LiHe⁴⁺ at a bond length of 1.5, 5fδ state: a lower bound for an excited state, by cutting at its nodes

An electron moves around two fixed nuclei on the z axis: A, of charge 3, at z = −0.75, and B, of charge 2, at z = 0.75. Its distances are a from A and b from B. In atomic units, without the constant Coulomb energy between A and B,
  H = −∇²/2 + V, with V = −3/a − 2/b.
Use the prolate spheroidal coordinates λ = 2(a + b)/3 and μ = 2(a − b)/3, and let p = λ² − μ², so that λ ≥ 1, −1 ≤ μ ≤ 1 and V = 4μ/(3p) − 20λ/(3p). The eigenfunctions with angular momentum 2 about the axis can be taken to be (x + iy)² times a function of λ times a function of μ. E is the energy of the one with one node in λ and one node in μ, named here by its united-atom limit. Numerically, E ≈ −0.498314 (computed). The task is to prove E ≥ −0.499 without a basis set.

With the factor (x + iy)² taken out, 1.125p(H + 0.499) acts as the sum of
  L = −(λ² − 1)∂²/∂λ² − 6λ∂/∂λ + 0.561375λ² − 7.5λ and
  M = −(1 − μ²)∂²/∂μ² + 6μ∂/∂μ + 1.5μ − 0.561375μ².
Let F be L's eigenvalue with one node, and G be M's with one node. If −0.499 is replaced by a higher energy, F + G falls, because p > 0, and it vanishes at E. So the claim is that F + G ≥ 0. Numerically F ≈ −5.7879 and G ≈ 5.8134, so the two lower bounds can afford to lose 0.0255 between them.

To bound an eigenvalue with n nodes, cut the range at any n points. Vanishing there is n conditions, so by the min–max principle the eigenvalue is at least the lowest of the pieces' own lowest eigenvalues, for functions that vanish at the cuts. Nothing is lost if the cuts are at the true nodes. By Barta's inequality, a piece's lowest eigenvalue is at least the infimum of w = Lφ/φ, or Mφ/φ, for any smooth φ that is positive inside it. Take φ to be exp(−S) times a factor that vanishes at the cuts, with separate coefficients in S on each piece. Each round works on one variable, and first tries moving its cuts, if any are free to move. If there are none, or that wins back too little of the loss, it adds a term instead. The terms to try are drawn at random from a short list, with some constants sized from the computed mean of λ on its outermost piece. They are judged by the total over the pieces, since moving the cuts can share out a gain. Optimized values are only computed. The losses come from the printed numbers, as does the final percentage, which is rounded up.

A hydrogen-like 5f orbital with this energy has its radial node at r ≈ 4.00. At that distance from the axis in the midplane, λ = √(1 + 16r²/9), so first cut at λ = 5.4.
On 1 ≤ λ ≤ 5.4, with φ = (5.4 − λ) exp(−αλ),
  w = −α²(λ² − 1) + (6α − 7.5)λ + 0.561375λ² − 2α(λ² − 1)/(5.4 − λ) + 6λ/(5.4 − λ).
The best choice is α ≈ 0.473, for which inf w ≈ −6.52.
On λ ≥ 5.4, with φ = (λ − 5.4) exp(−αλ),
  w = −α²(λ² − 1) + (6α − 7.5)λ + 0.561375λ² + 2α(λ² − 1)/(λ − 5.4) − 6λ/(λ − 5.4).
The best choice is α ≈ 0.639, for which inf w ≈ −6.80.

First cut μ at the node of the united atom's spherical harmonic, μ = 0.
On −1 ≤ μ ≤ 0, with φ = −μ exp(−αμ),
  w = 2α(1 − μ²)/μ + 6 − α²(1 − μ²) + (1.5 − 6α)μ − 0.561375μ².
The best choice is α ≈ 0.000, for which inf w ≈ 3.94.
On 0 ≤ μ ≤ 1, with φ = μ exp(−αμ),
  w = 2α(1 − μ²)/μ + 6 − α²(1 − μ²) + (1.5 − 6α)μ − 0.561375μ².
The best choice is α ≈ 0.055, for which inf w ≈ 6.61.

Round 1. The bounds lose 1.0 on F and 1.9 on G, so work on G. The lowest piece is −1 ≤ μ ≤ 0. A piece's level rises as it shrinks, so adjust the cut numerically, towards equal bounds. Rounded, the new cut is at μ = −0.062, and inf w on the pieces is 5.46 and 5.47.

Round 2. The bounds lose 1.0 on F and 0.35 on G, so work on F. An attempt to move the cut gains little. The piece whose bound is furthest below its own computed level is λ ≥ 5.4, where the best S is about 0.64λ, for which w is 4.8, −6.2, −6.1, 11.5 and 109.9 at λ = 5.7, 7.4, 10.7, 19.1 and 35.7. Try another term in S:
  term | inf w on each piece
  1/λ | −6.182, −6.148
  λ² | −6.048, −6.797
  1/(1 + λ) | −5.867, −6.074
  λ³ | −6.162, −6.797
  1/(10 + λ) | −5.931, −6.009
On the unbounded piece, λ² or λ³ would send w to −∞, so neither is ever used there, and the last entry in such a row is just the old bound.
Keep 1/(10 + λ), which has the highest total, so that S = αλ + β/(10 + λ).

Round 3. The bounds lose 0.22 on F and 0.35 on G, so work on G. An attempt to move the cut gains little. The piece whose bound is furthest below its own computed level is −0.062 ≤ μ ≤ 1, where the best S is about 0.1868μ, for which w is 5.99, 5.97, 5.86, 5.73 and 5.57 at μ = 0, 0.2, 0.5, 0.7 and 0.9. Try another term in S:
  term | inf w on each piece
  1/(2 + μ) | 5.763, 5.816
  μ⁴ | 5.733, 5.764
  μ⁶ | 5.691, 5.717
  ln(2 + μ) | 5.772, 5.822
  1/(2 − μ) | 5.779, 5.810
Keep ln(2 + μ), which has the highest total, so that S = αμ + β ln(2 + μ).

Round 4. The bounds lose 0.22 on F and 0.041 on G, so work on F. The lowest piece is λ ≥ 5.4. A piece's level rises as it shrinks, so adjust the cut numerically, towards equal bounds. Rounded, the new cut is at λ = 5.41, and inf w on the pieces is −5.956 and −5.966.

Round 5. The bounds lose 0.18 on F and 0.041 on G, so work on F. An attempt to move the cut gains little. The piece whose bound is furthest below its own computed level is 1 ≤ λ ≤ 5.41, where the best S is about 0.8773λ + 72/(10 + λ), for which w is −4.36, −5.71, −5.95, −5.64 and −5.20 at λ = 1.2, 2.2, 3.2, 4.2 and 5.1. Try another term in S:
  term | inf w on each piece
  ln(10 + λ) | −5.804, −5.854
  λ² | −5.811, −5.966
  λ³ | −5.818, −5.966
  1/(1 + λ) | −5.767, −5.836
Keep 1/(1 + λ), which has the highest total, so that S = αλ + β/(10 + λ) + γ/(1 + λ).

Round 6. The bounds lose 0.048 on F and 0.041 on G, so work on F. The lowest piece is λ ≥ 5.41. A piece's level rises as it shrinks, so adjust the cut numerically, towards equal bounds. Rounded, the new cut is at λ = 5.4197, and inf w on the pieces is −5.7900 and −5.7902.

Round 7. The bounds lose 0.0023 on F and 0.041 on G, so work on G. The lowest piece is −1 ≤ μ ≤ −0.062. A piece's level rises as it shrinks, so adjust the cut numerically, towards equal bounds. Rounded, the new cut is at μ = −0.0638, and inf w on the pieces is 5.7996 and 5.8004.

The bounds are now about −5.7902 and 5.7996, whose sum is safely positive. So it is enough to prove F ≥ −5.795 and G ≥ 5.795. On each piece, try subsets of the terms, and keep the fewest that leave room for rounding. Round their coefficients one at a time, optimizing the rest again. With these rounded coefficients, each piece's inequality is one for a polynomial on an interval, and is proved by Bernstein subdivision:
  1 ≤ λ ≤ 5.4197: φ = (5.4197 − λ) exp(−S) with S = 0.738λ + 26.6/(10 + λ) + 2.2/(1 + λ) gives w ≥ −5.795
  λ ≥ 5.4197: φ = (λ − 5.4197) exp(−S) with S = 0.7298λ + 23.4/(10 + λ) + 2.4/(1 + λ) gives w ≥ −5.795
  −1 ≤ μ ≤ −0.0638: φ = (−0.0638 − μ) exp(−S) with S = 0.114μ + 0.15 ln(2 + μ) gives w ≥ 5.795
  −0.0638 ≤ μ ≤ 1: φ = (0.0638 + μ) exp(−S) with S = 0.39 ln(2 + μ) gives w ≥ 5.795
Hence F + G ≥ 0, and E ≥ −0.499, which is within 0.14% of the computed E.